An off-centre donor in a flat parabolic wire

The confinement has ω_x = 2. In effective atomic units and without spin, H = ½p² + 2(x − 1)² − 1/r. Enclose E, the second level with even parity under y → −y, in the 2D continuum.

Bounds, including intermediate ones, are rounded outwards (lower ones down, upper ones up). Gaps and percentages come from the printed numbers.

Expanded, H = H₀ − 1/r with H₀ = ½p² + 2x² − 4x + 2. Its normal modes have Ω = 2 along x, and motion along y is free. So its spectrum in the sector starts at E₀ = 1.

Dropping the harmonic terms leaves the Coulomb level n = 3/2, so E ≥ −2/9. Giving 0.27p² to the attraction puts its level n = 3/2 at −(2/9)/0.54. Then H₀ − 0.27p² starts at 1·√0.46 ≥ 0.6782. Together, E ≥ 0.2666.

To prove E ≥ ε, show that H − ε has at most one negative eigenvalue. For a share t of the kinetic energy, write H − ε = [t(p² + λ²)/2 − 1/r] + W. The bracket is diagonal in the Sturmians, which are Coulomb functions with the common exponent λ and ⟨1/r⟩ = 1. Its entries are tλn − 1, with n = radial nodes + |m| + ½, so only the first few are negative. If W ≥ 0, then W ≥ WP(PWP)⁻¹PW for any projector P (Aronszajn), and with P on a few Sturmians that leaves a finite matrix.

Now P takes all Sturmians with n ≤ N. The upper bound is Rayleigh–Ritz's in the same shells, with its own λ, and both are checked in interval arithmetic.
N | functions | λ | t | lower | upper | gap/binding | seconds, given λ
3/2 | 3 | 1.9 | 0.28 | 0.34 | 2.1 | 8.4 | 0.02
5/2 | 6 | 1.8 | 0.22 | 0.52 | 1.51 | 4.7 | 0.02
9/2 | 15 | 2 | 0.13 | 0.67 | 1.11 | 2.1 | 0.02
13/2 | 28 | 2 | 0.105 | 0.736 | 0.94 | 0.97 | 0.03
19/2 | 55 | 2 | 0.095 | 0.761 | 0.857 | 0.46 | 0.02
27/2 | 105 | 2.5 | 0.0622 | 0.774 | 0.811 | 0.18 | 0.07
39/2 | 210 | 3 | 0.043 | 0.7823 | 0.7948 | 0.060 | 0.1
55/2 | 406 | 4 | 0.0248 | 0.7888 | 0.79109 | 0.011 | 0.6
71/2 | 666 | 4 | 0.0246 | 0.79027 | 0.79067 | 0.0019 | 3
The binding energy obeys 0.20933 ≤ E₀ − E ≤ 0.20973, and relative gaps use its lower end. The earlier lower bounds fall short of the best upper one by 484% (free atom) and 250% (shared kinetic energy).

Keeping only the lowest angular momenta, at N = 39/2 and the same λ, with t searched afresh:
max abs(m) | its weight in ψ at N = 71/2 (uncertified) | lower | upper
0 | 0.3122 | 0.19 | 4.6
1 | 0.0790 | 0.34 | 1.42
2 | 0.2034 | 0.51 | 1.29
3 | 0.1676 | 0.64 | 1.13
4 | 0.0409 | 0.67 | 1.06

The best Ritz function's moments (uncertified) are ⟨1/r⟩ ≈ 0.561, ⟨x²⟩ ≈ 1.21, ⟨y²⟩ ≈ 13.7 and ⟨x⟩ ≈ 0.965.

Other levels, bounded the same way:
sector | level | lower | upper | level − E ≥ | ≤
odd in y | 1 | 0.71789 | 0.71829 | −0.07278 | −0.07198
even in y | 1 | −0.34961 | −0.34960 | −1.14028 | −1.13987

Varying the offset, which leaves E₀ the same:
offset | binding at least | at most
0.1 | 0.2349 | 0.2364
0.6 | 0.2353 | 0.2366
1 | 0.20933 | 0.20973